Handy–Bessis bounds for the potential −4r + 0.5r² (three dimensions, ℓ = 0)

A particle in three dimensions has H = ½p² + V(r), with V = −4r + 0.5r² and ħ = m = 1. Its angular momentum is ℓ = 0. Bound the lowest level of this sector, E₀.

Bounds, including derived ones, are rounded outwards (lower ones down, upper ones up). Widths and widening factors come from the printed numbers.

The reduced radial function u obeys −0.5u″ + Uu = Eu, with U = V, and vanishes at the origin like r. The lowest state has no node, so μₜ = ∫rᵗ Gu dr, with G = r, are the moments of a positive measure. For a test function Gh, (H − E)Gh = GR with
  R = −0.5h″ − r⁻¹h′ + (0.5r² − 4r − E)h.
At E = E₀, ∫GRu dr = 0. Taking h = rᵗ gives
  0.5μₜ₊₂ − 4μₜ₊₁ − Eμₜ − 0.5t(t + 1)μₜ₋₂ = 0
With μ₀ = 1, in terms of E, μ₁ and μ₋₁,
  μ₂ = 2E + 8μ₁
  μ₃ = 16E + 64μ₁ + 2Eμ₁ + 2μ₋₁
  μ₄ = 6 + 128E + 4E² + 512μ₁ + 32Eμ₁ + 16μ₋₁
  μ₅ = 48 + 1024E + 64E² + 4108μ₁ + 384Eμ₁ + 4E²μ₁ + 128μ₋₁ + 4Eμ₋₁

Their Hankel matrix must be positive, also when weighted by r⁻¹. For instance,
  μ₂ − μ₁² = 2E + 8μ₁ − μ₁² ≥ 0
  μ₁μ₃ − μ₂² = −4E² − 16Eμ₁ + 2Eμ₁² + 2μ₁μ₋₁ ≥ 0
Where that fails, some h has R > 0, which the integral above forbids at E₀. At E = −7.8,
  h = r⁴ − 14r³ + 60r² − 80r + 70
  h′ = 4r³ − 42r² + 120r − 80
  h″ = 12r² − 84r + 120
  R = 0.5r⁶ − 11r⁵ + 93.8r⁴ − 389.2r³ + 813r² − 820r + 366 + 80r⁻¹
R is positive for r > 0, with minimum 2.0 at r ≈ 3.96. As h > 0 too, the local energy E + R/h exceeds E, and E₀ > −7.8 (Barta).
At E = −7.2,
  h = r⁶ − 22r⁵ + 180r⁴ − 670r³ + 1160r² − 1070r + 570
  h′ = 6r⁵ − 110r⁴ + 720r³ − 2010r² + 2320r − 1070
  h″ = 30r⁴ − 440r³ + 2160r² − 4020r + 2320
  R = 0.5r⁸ − 15r⁷ + 185.2r⁶ − 1213.4r⁵ + 4535r⁴ − 9669r³ + 11117r² − 5964r + 624 + 1070r⁻¹
R is positive for r > 0, with minimum 5.3 at r ≈ 5.03. Here h changes sign at r ≈ 1.81 and 5.63. Kept only where h < 0, so that hR < 0, the test function is a trial state of energy below E, so E₀ < −7.2.
The table has the best bounds found as more moments are used, each with an exactly checked h. Diagonalization guides the search for E. The interval's width is relative to the first excitation energy in this sector, E₁ − E₀ ≈ 1.00.

moments up to | matrix size | E₀ | width | seconds
r² | 2 | ≥ −8.01 | — | 0.05
r⁴ | 3 | ≥ −7.95 | — | 0.05
r⁶ | 4 | [−7.70, −6.00] | 1.7 | 0.09
r⁸ | 5 | [−7.63, −7.29] | 0.34 | 0.08
r¹⁰ | 6 | [−7.549, −7.42] | 0.13 | 0.1
r¹² | 7 | [−7.520, −7.476] | 0.044 | 0.1
r¹⁴ | 8 | [−7.508, −7.493] | 0.015 | 0.1
r¹⁶ | 9 | [−7.5018, −7.4974] | 0.0044 | 0.2
r²⁰ | 11 | [−7.50012, −7.49969] | 4.3×10⁻⁴ | 0.2
r²⁴ | 13 | [−7.500009, −7.499970] | 3.9×10⁻⁵ | 0.3
r²⁸ | 15 | [−7.5000008, −7.4999981] | 2.7×10⁻⁶ | 0.5
r³² | 17 | [−7.49999983, −7.49999969] | 1.4×10⁻⁷ | 0.8

With moments up to r¹²: leaving out the matrix weighted by r⁻¹ widens the interval to [−7.548, −7.465], by a factor of 1.9. Any positive factor may multiply both the measure and the test function, which changes the recursion. With moments up to r¹², and factors scaled to the diagonalized state's size:

factor | E₀ | width
exp(−0.15r) | [−7.526, −7.485] | 0.041
exp(−0.4r) | [−7.524, −7.487] | 0.037
exp(−r) | [−7.512, −7.471] | 0.041
exp(−0.02r²) | [−7.521, −7.490] | 0.031
exp(−0.05r²) | [−7.512, −7.494] | 0.018
exp(−0.1r²) | [−7.5020, −7.492] | 0.010

With the factor exp(−0.1r²),
  R = −0.5h″ + (0.2r − r⁻¹)h′ + (0.48r² − 4r + 0.3 − E)h
  0.48μₜ₊₂ − 4μₜ₊₁ + [0.1(2t + 3) − E]μₜ − 0.5t(t + 1)μₜ₋₂ = 0
At E = −7.75,
  h = r⁴ − 50r³ + 1000r² − 3000r + 2900
  h′ = 4r³ − 150r² + 2000r − 3000
  h″ = 12r² − 300r + 2000
  R = 0.48r⁶ − 28r⁵ + 688.85r⁴ − 5872.5r³ + 21832r² − 36050r + 20345 + 3000r⁻¹
R is positive for r > 0, with minimum 6.7 at r ≈ 4.00. Also h > 0, so E₀ > −7.75.
At E = −7.49,
  h = r⁸ − 26r⁷ + 275r⁶ − 1534r⁵ + 4960r⁴ − 9704r³ + 11208r² − 7100r + 1957
  h′ = 8r⁷ − 182r⁶ + 1650r⁵ − 7670r⁴ + 19840r³ − 29112r² + 22416r − 7100
  h″ = 56r⁶ − 1092r⁵ + 8250r⁴ − 30680r³ + 59520r² − 58224r + 22416
  R = 0.48r¹⁰ − 16.48r⁹ + 245.39r⁸ − 2075.26r⁷ + 10953.05r⁶ − 37253.78r⁵ + 81027.24r⁴ − 106646.56r³ + 71532.88r² − 6333r − 18378.97 + 7100r⁻¹
R is positive for r > 0, with minimum 0.68 at r ≈ 3.57. Here h changes sign at r ≈ 1.25 and 6.45, so E₀ < −7.49.

moments up to | E₀ with this factor | width | seconds
r² | ≥ −8.04 | — | 0.05
r⁴ | [−7.76, −5.42] | 2.3 | 0.09
r⁶ | [−7.68, −7.29] | 0.39 | 0.09
r⁸ | [−7.531, −7.39] | 0.14 | 0.1
r¹⁰ | [−7.525, −7.491] | 0.034 | 0.1
r¹² | [−7.5020, −7.492] | 0.010 | 0.1
r¹⁴ | [−7.5019, −7.49954] | 0.0024 | 0.1
r¹⁶ | [−7.50011, −7.49955] | 5.6×10⁻⁴ | 0.2
r²⁰ | [−7.5000043, −7.499977] | 2.7×10⁻⁵ | 0.2
r²⁴ | [−7.49999994, −7.4999988] | 1.1×10⁻⁶ | 0.3
r²⁸ | [−7.49999977, −7.49999972] | 5.0×10⁻⁸ | 0.5

Let E* be the lowest level for ℓ = 1. With test functions r² exp(−0.1r²) h,
  R = −0.5h″ + (0.2r − 2r⁻¹)h′ + (0.48r² − 4r + 0.5 − E)h
  0.48μₜ₊₂ − 4μₜ₊₁ + [0.1(2t + 5) − E]μₜ − 0.5t(t + 3)μₜ₋₂ = 0
  μ₂ = (−25 + 50E + 200μ₁)/24
  μ₃ = (−625 + 1250E + 4895μ₁ + 150Eμ₁ + 300μ₋₁)/72
  μ₄ = (−103625 + 239500E + 7500E² + 952000μ₁ + 60000Eμ₁ + 60000μ₋₁)/1728
At E = −7.5,
  h = r⁶ − 170r⁴ + 1140r³ − 2000r² − 200r + 2750
  h′ = 6r⁵ − 680r³ + 3420r² − 4000r − 200
  h″ = 30r⁴ − 2040r² + 6840r − 4000
  R = 0.48r⁸ − 4r⁷ − 72.4r⁶ + 1227.2r⁵ − 7043r⁴ + 17708r³ − 12300r² − 22900r + 32000 + 400r⁻¹
R is positive for r > 0, with minimum 20 at r ≈ 4.12. Also h > 0, so E* > −7.5.
At E = −7.37,
  h = r⁶ − 28r⁵ + 305r⁴ − 1630r³ + 4500r² − 6295r + 3565
  h′ = 6r⁵ − 140r⁴ + 1220r³ − 4890r² + 9000r − 6295
  h″ = 30r⁴ − 560r³ + 3660r² − 9780r + 9000
  R = 0.48r⁸ − 17.44r⁷ + 267.47r⁶ − 2250.76r⁵ + 11297.35r⁴ − 34267.7r³ + 59836.2r² − 50390.65r + 5556.55 + 12590r⁻¹
R is positive for r > 0, with minimum 1.3 at r ≈ 4.99. Here h changes sign at r ≈ 1.89 and 6.19, so E* < −7.37.
Moments up to r²⁸ put E* in [−7.43125557, −7.43125555], and E* − E₀ in [0.06874415, 0.06874422].